Metropolis dynamics of the antiferromagnetic Ising chain in a field

Each site of an infinite chain has a spin + or −. A configuration's weight has a factor 1/4 for each pair of equal neighbours and 6 for each + spin. Each site flips at the rate min(1, new weight/old weight). Bound the generator's gap Δ in equilibrium.

All bounds are rounded outwards (lower ones down, upper ones up), and the certificate's g − Σa is rounded down. The percentage width comes from the printed bounds, as does the percentage after “at least”, which is rounded down.

Minus the generator is H = Σhᵢ, where hᵢ flips site i (the dot), and is a projector times the sum g of its two rates:
context | + → − | − → + | g
+·+ | 1 | 3/8 | 11/8
+·− −·+ | 1/6 | 1 | 7/6
−·− | 1/96 | 1 | 97/96

Path coupling gives Δ ≥ κ if a one-site difference between two copies always heals faster, by κ, than it spreads. It spreads to a neighbour at the difference of that neighbour's two flip rates. The worst contexts, one for each net rate:
context | healing rate | spreading rates at offsets −1,1 | net
−+·−− | 7/6 | 5/32, 0 | 97/96
++·+− | 11/8 | 5/6, 5/32 | 37/96
++·−− | 7/6 | 5/6, 0 | 1/3
+−·−+ | 97/96 | 5/8, 5/8 | −23/96
++·++ | 11/8 | 5/6, 5/6 | −7/24
So it fails.

On 2 free sites (in parentheses) between fixed ones, the nonzero blocks of H are
+(++,+−,−+,−−)+: [[48,−24,−24,0], [−9,13,0,−4], [−9,0,13,−4], [0,−24,−24,48]]/24, eigenvalues 0, 13/24, 2, 61/24
+(++,+−,−+,−−)− (and 1 more with this spectrum): [[112,−16,−96,0], [−96,112,0,−16], [−36,0,37,−1], [0,−96,−96,192]]/96, characteristic polynomial x(3456x³ − 16308x² + 24120x − 10981), eigenvalues 0, 0.889, 1.61, 2.22
−(++,+−,−+,−−)−: [[32,−16,−16,0], [−96,97,0,−1], [−96,0,97,−1], [0,−96,−96,192]]/96, characteristic polynomial x(96x − 97)(288x² − 963x + 769), eigenvalues 0, 97/96, 1.32, 2.03

On 3 free sites, the slowest blocks of H are
+(+++,++−,+−+,+−−,−++,−+−,−−+,−−−)+: [[288,−96,−96,0,−96,0,0,0], [−36,148,0,−16,0,−96,0,0], [−36,0,68,−16,0,0,−16,0], [0,−96,−96,208,0,0,0,−16], [−36,0,0,0,148,−96,−16,0], [0,−36,0,0,−36,73,0,−1], [0,0,−96,0,−96,0,208,−16], [0,0,0,−96,0,−96,−96,288]]/96, eigenvalues 0, 0.438, (89 − √609)/48, 1.75, 2.06, …
+(+++,++−,+−+,+−−,−++,−+−,−−+,−−−)− (and 1 more with this spectrum): [[208,−16,−96,0,−96,0,0,0], [−96,208,0,−16,0,−96,0,0], [−36,0,53,−1,0,0,−16,0], [0,−96,−96,208,0,0,0,−16], [−36,0,0,0,68,−16,−16,0], [0,−36,0,0,−96,133,0,−1], [0,0,−96,0,−96,0,193,−1], [0,0,0,−96,0,−96,−96,288]]/96, eigenvalues 0, 0.509, 1.17, 1.88, 2.01, …

A short certificate, checked exactly, is M = 0.5{h₁,h₂} + 0.5{h₂,h₃} + {h₁,h₃} + ΣᵢΣ_P aᵢ(P) g(P) Pᵢ ≥ 0, where h = Σg(P) P, with one projector P for each context:
context | g | a₁, a₂, a₃ | g − Σa
+·+ | 11/8 | 0.29, 0.6, 0.29 | 0.195
+·− | 7/6 | 0.35, 0.49, 0.13 | 0.196
−·+ | 7/6 | 0.15, 0.5, 0.32 | 0.196
−·− | 97/96 | 0.1, 0.6, 0.12 | 0.190
The anticommutators have total weight 1 at each distance up to 2, as in H², and farther terms commute and have products ≥ 0. So the translates of M add up to at most H² − 0.190H, and Δ ≥ 0.190.

The transfer matrix on +, − is [[6,4], [24,1]]/4. From 8x² − 14x − 45 = 0 its top eigenvalue is (7 + √409)/8, with left vector (1, 0.3172) and right (1, 1.903). Unrounded, these give P(++) = 0.2749, P(+−) = 0.3487, P(−+) = 0.3487, P(−−) = 0.0277.

Upper bounds. A test function Σₓe^(ikx)uₓ gives Δ ≤ f/S, its Dirichlet form over its variance, per site. Below, [w] is 1 where the string w occurs and 0 elsewhere. For u = spin at k = π, f sums probability × rate × |change|² over one direction of each move that contributes: +(−→+)+ 0.323 × 3/8 × 4; +(−→+)− 0.0256 × 1 × 4; −(−→+) 0.0277 × 1 × 4. S is the Fourier sum of the covariances at all distances, and both come from unrounded values. The best few distinct bounds from each length of string, with k the best multiple of π/2 or π/3 for each u:
u | mean | covariance at distance 0, 1, … | k | S | f | Δ ≤
spin | 0.247 | 0.939, −0.456, 0.222 | π | 2.71 | 0.698 | 0.258
[++] | 0.275 | 0.199, 0.0456, −0.0222 | 2π/3 | 0.1976 | 0.1724 | 0.873
[+−] | 0.349 | 0.227, −0.122, 0.0591 | π | 0.700 | 0.226 | 0.323
[+−+] | 0.323 | 0.219, −0.104, 0.0630 | π | 0.673 | 0.176 | 0.262
[−+−] | 0.195 | 0.157, −0.0380, 0.0630 | π | 0.478 | 0.242 | 0.507
[+−+−] | 0.181 | 0.148, −0.0326, 0.0610, −0.0326 | π | 0.462 | 0.246 | 0.533
Optimizing u on 2, 3, 4, 7, 9 sites (2, 4, 8, 64, 256 parameters, 0.5 s) gives Δ ≤ 0.258, 0.24412, 0.243952, 0.243937, 0.243937 at k = π.

Lower bounds. Let εₘ be the least nonzero level of m consecutive terms with the worst fixed boundary. Terms more than 1 apart commute, so their products are ≥ 0, and ‖h‖ ≤ 11/8. Squaring the block and adding its translates, as Knabe did, then gives Δ ≥ (mεₘ − 11/8)/(m − 1). Gosset and Mozgunov's weights j(m + 1 − j) on the terms give (75/77)(ε₈ − 11/120) at m = 8. More flexibly, a semidefinite program makes Σᵢⱼhᵢhⱼ/(m − |i − j|) − γΣhᵢ/m + Y⊗1 − 1⊗Y ≥ 0 on the block, where Y acts on the excited states of m − 1 terms, within each class of strings that they connect. Over all translates Y cancels and only distant products are missing, so H² ≥ γH and Δ ≥ γ.
m | largest matrix | εₘ ≥ | that boundary | Knabe | Gosset–Mozgunov | unknowns in Y | γ | seconds
2 | 4 | 13/24 | +…+ | none | none | 4 | 0.0293 | 0.02
3 | 8 | 0.4378 | +…+ | none | 0.0351 | 24 | 0.213 | 0.02
4 | 16 | 0.3728 | +…+ | 0.0387 | 0.116 | 112 | 0.24301 | 0.04
5 | 32 | 0.3399 | +…+ | 0.0811 | 0.156 | 480 | 0.24367 | 0.1
6 | 64 | 0.3160 | +…+ | 0.1042 | 0.174 | 1984 | 0.243837 | 2
7 | 128 | 0.3010 | +…+ | 0.122 | 0.186 | 8064 | 0.243904 | 64
8 | 256 | 0.2897 | +…+ | 0.134 | 0.192 | – | not run | 0.1

What mattered at m = 6. Each version of that inequality is limited by a worst block state (uncertified), whose products at distance 0, 1, … add up to about the best γ, in units of its energy. With Y = 0 it has 8, 18, 24, 24, 18, 8% of its energy on successive terms, whereas Y forces equal shares.
version | % of its energy in the leading contexts | products by distance | γ
Y = 0 | +·+: 64, +·−: 17, −·+: 17, −·−: 2 | 1.297, −1.220, 0.056, 0.001, ≈0, ≈0 | 0.132
no products beyond distance 1 | +·+: 59.2, +·−: 19.3, −·+: 19.3, −·−: 2.2 | 1.287, −1.130 | 0.156
full | +·+: 62, +·−: 18, −·+: 18, −·−: 2 | 1.295, −1.099, 0.047, 0.0004, ≈0, ≈0 | 0.243837

So 0.243904 ≤ Δ ≤ 0.243937, a width of 0.014% of the upper bound. The level ε₈ exceeds Δ by at least 18%.